Spin-1 Ising chain, with J₁, J₂, K₁, L and D

An infinite chain has spins S = 0 or ±1. The energy is the sum over i of w = J₁Sᵢ₋₁Sᵢ + J₂Sᵢ₋₂Sᵢ + K₁Sᵢ₋₁²Sᵢ² + LSᵢ₋₂Sᵢ₋₁²Sᵢ + DSᵢ². Bound the least energy per site, E₀, over all sequences, for (J₁, J₂, K₁, L, D) = (−8, 1, 6, 1, −1), (−4, 9, 4, −1, 5) and (2, −4, −1, 5, −1).

A sequence is a walk v → v′ on 9 states, the last two symbols, and w(x) is the cost of appending x. For any function u, u(v′) − u(v) telescopes, so E₀ ≥ min [w + u(v′) − u(v)] over all steps. Any cycle's mean cost is an upper bound, and the best u reaches the minimum mean cycle.

For (−8, 1, 6, 1, −1), no step is cheaper than appending − to +−, so E₀ ≥ −8 − 1 + 6 − 1 − 1 = −5. Let fₖ(v) = min [w + fₖ₋₁(v′)], with f₀ = 0, be the least cost of k steps from v.

v | w(+) | w(0) | w(−) | f₁ | f₂ | f₃ | f₄
++ | −1 | 0 | 11 | −1 | −2 | −5 | −6
+0 | 0 | 0 | −2 | −2 | −5 | −6 | −7
+− | 15 | 0 | −5 | −5 | −6 | −7 | −10
0+ | −3 | 0 | 13 | −3 | −4 | −5 | −8
00 | −1 | 0 | −1 | −1 | −4 | −5 | −6
0− | 13 | 0 | −3 | −3 | −4 | −5 | −8
−+ | −5 | 0 | 15 | −5 | −6 | −7 | −10
−0 | −2 | 0 | 0 | −2 | −5 | −6 | −7
−− | 11 | 0 | −1 | −1 | −2 | −5 | −6

Cutting the walk into free pieces of k steps gives E₀ ≥ min fₖ/k = −5, −3, −7/3, −5/2. Karp's algorithm finds the cycle (++0−−0), which gives E₀ ≤ −5/3, leaving gaps of 20%, 8.0%, 4.0%, 5.0%. Gaps are relative to the full range of the energy per site, from the minimum to the maximum mean cycle, 50/3. Take u = min [fₖ + (5/3)k] over k = 0 to 4. Then no excess Δ = w + u(v′) − u(v) + 5/3 is negative:

v | u | Δ(+) | Δ(0) | Δ(−)
++ | 0 | 2/3 | 0 | 28/3
+0 | −5/3 | 2 | 8/3 | 0
+− | −10/3 | 50/3 | 10/3 | 0
0+ | −4/3 | 0 | 4/3 | 38/3
00 | −2/3 | 0 | 5/3 | 0
0− | −4/3 | 38/3 | 4/3 | 0
−+ | −10/3 | 0 | 10/3 | 50/3
−0 | −5/3 | 0 | 8/3 | 2
−− | 0 | 28/3 | 0 | 2/3

Δ vanishes along −0 → 0+ → ++ → +0 → 0− → −− → −0, which repeats (++0−−0), so E₀ = (J₁ − J₂ + K₁ + 2D)/3 = −5/3. No other cycle ties. A cheapest fault, …(++0−−0) +++0−−0 (++0−−0)…, pays 2/3 on ++ → ++. Now vary J₂ alone. As E₀ is concave, certificates at the crossings and limits (not shown) prove the whole table.

a ground state | E₀ | range
(+) | J₂ − 2 | J₂ ≤ 1/2
(++0−−0) | (−4 − J₂)/3 | 1/2 ≤ J₂ ≤ 5
(+0−0) | (−1 − J₂)/2 | 5 ≤ J₂ ≤ 9
(++−−) | 4 − J₂ | J₂ ≥ 9

For (−4, 9, 4, −1, 5), no step is cheaper than appending − to +0, so E₀ ≥ −9 + 5 = −4.

v | w(+) | w(0) | w(−) | f₁ | f₂ | f₃ | f₄
++ | 13 | 0 | 5 | 0 | −4 | −4 | −8
+0 | 14 | 0 | −4 | −4 | −4 | −8 | −8
+− | 21 | 0 | −3 | −3 | −4 | −7 | −8
0+ | 5 | 0 | 13 | 0 | −4 | −4 | −8
00 | 5 | 0 | 5 | 0 | 0 | 0 | 0
0− | 13 | 0 | 5 | 0 | −4 | −4 | −8
−+ | −3 | 0 | 21 | −3 | −4 | −7 | −8
−0 | −4 | 0 | 14 | −4 | −4 | −8 | −8
−− | 5 | 0 | 13 | 0 | −4 | −4 | −8

So E₀ ≥ min fₖ/k = −4, −2, −8/3, −2. Karp's algorithm finds the cycle (+0−0), which gives E₀ ≤ −2, leaving gaps of 8.7%, 0, 2.9%, 0. Gaps are relative to the full range, 23. Take u = min [fₖ + 2k] over k = 0 to 4. Then no excess Δ = w + u(v′) − u(v) + 2 is negative:

v | u | Δ(+) | Δ(0) | Δ(−)
++ | 0 | 15 | 0 | 6
+0 | −2 | 18 | 4 | 0
+− | −1 | 23 | 1 | 0
0+ | 0 | 7 | 0 | 14
00 | 0 | 7 | 2 | 7
0− | 0 | 14 | 0 | 7
−+ | −1 | 0 | 1 | 23
−0 | −2 | 0 | 4 | 18
−− | 0 | 6 | 0 | 15

Δ vanishes along −0 → 0+ → +0 → 0− → −0, which repeats (+0−0), so E₀ = (D − J₂)/2 = −2. No other cycle ties. A cheapest fault, …(+0−0) ++0−0 (+0−0)…, pays 7 on 0+ → ++. Now vary J₂ alone.

a ground state | E₀ | range
(+) | 4 + J₂ | J₂ ≤ −4
(0) | 0 | −4 ≤ J₂ ≤ 5
(+0−0) | (5 − J₂)/2 | 5 ≤ J₂ ≤ 15
(++−−) | 10 − J₂ | J₂ ≥ 15

For (2, −4, −1, 5, −1), no step is cheaper than appending − to ++, so E₀ ≥ −2 + 4 − 1 − 5 − 1 = −5.

v | w(+) | w(0) | w(−) | f₁ | f₂ | f₃ | f₄
++ | 1 | 0 | −5 | −5 | −8 | −11 | −14
+0 | −5 | 0 | 3 | −5 | −9 | −12 | −15
+− | −3 | 0 | −1 | −3 | −6 | −9 | −12
0+ | 0 | 0 | −4 | −4 | −7 | −10 | −13
00 | −1 | 0 | −1 | −1 | −5 | −8 | −11
0− | −4 | 0 | 0 | −4 | −7 | −10 | −13
−+ | −1 | 0 | −3 | −3 | −6 | −9 | −12
−0 | 3 | 0 | −5 | −5 | −9 | −12 | −15
−− | −5 | 0 | 1 | −5 | −8 | −11 | −14

So E₀ ≥ min fₖ/k = −5, −9/2, −4, −15/4. Karp's algorithm finds the cycle (+−), which gives E₀ ≤ −3, leaving gaps of 44%, 33%, 22%, 17%. Gaps are relative to the full range, 9/2. Take u = min [fₖ + 3k] over k = 0 to 4. Then no excess Δ = w + u(v′) − u(v) + 3 is negative:

v | u | Δ(+) | Δ(0) | Δ(−)
++ | −2 | 4 | 2 | 0
+0 | −3 | 0 | 6 | 8
+− | 0 | 0 | 0 | 0
0+ | −1 | 2 | 1 | 0
00 | 0 | 1 | 3 | 1
0− | −1 | 0 | 1 | 2
−+ | 0 | 0 | 0 | 0
−0 | −3 | 8 | 6 | 0
−− | −2 | 0 | 2 | 4

Δ vanishes along +− → −+ → +−, which repeats (+−), so E₀ = J₂ + K₁ + L + D − J₁ = −3. Other cycles, such as (++−), (+−−), (+0+−) and (+−0−), have no excess either. In all, 12 steps on 8 states lie on such cycles. The largest eigenvalue of their adjacency matrix is the root 1.8393 of x³ − x² − x − 1, whose logarithm, 0.609, is the residual entropy per site. Now vary D alone.

a ground state | E₀ | range
(+−) | D − 2 | D ≤ −1
(+0+−0−) | (2D − 7)/3 | −1 ≤ D ≤ 2
(+0) | (D − 4)/2 | 2 ≤ D ≤ 4
(0) | 0 | D ≥ 4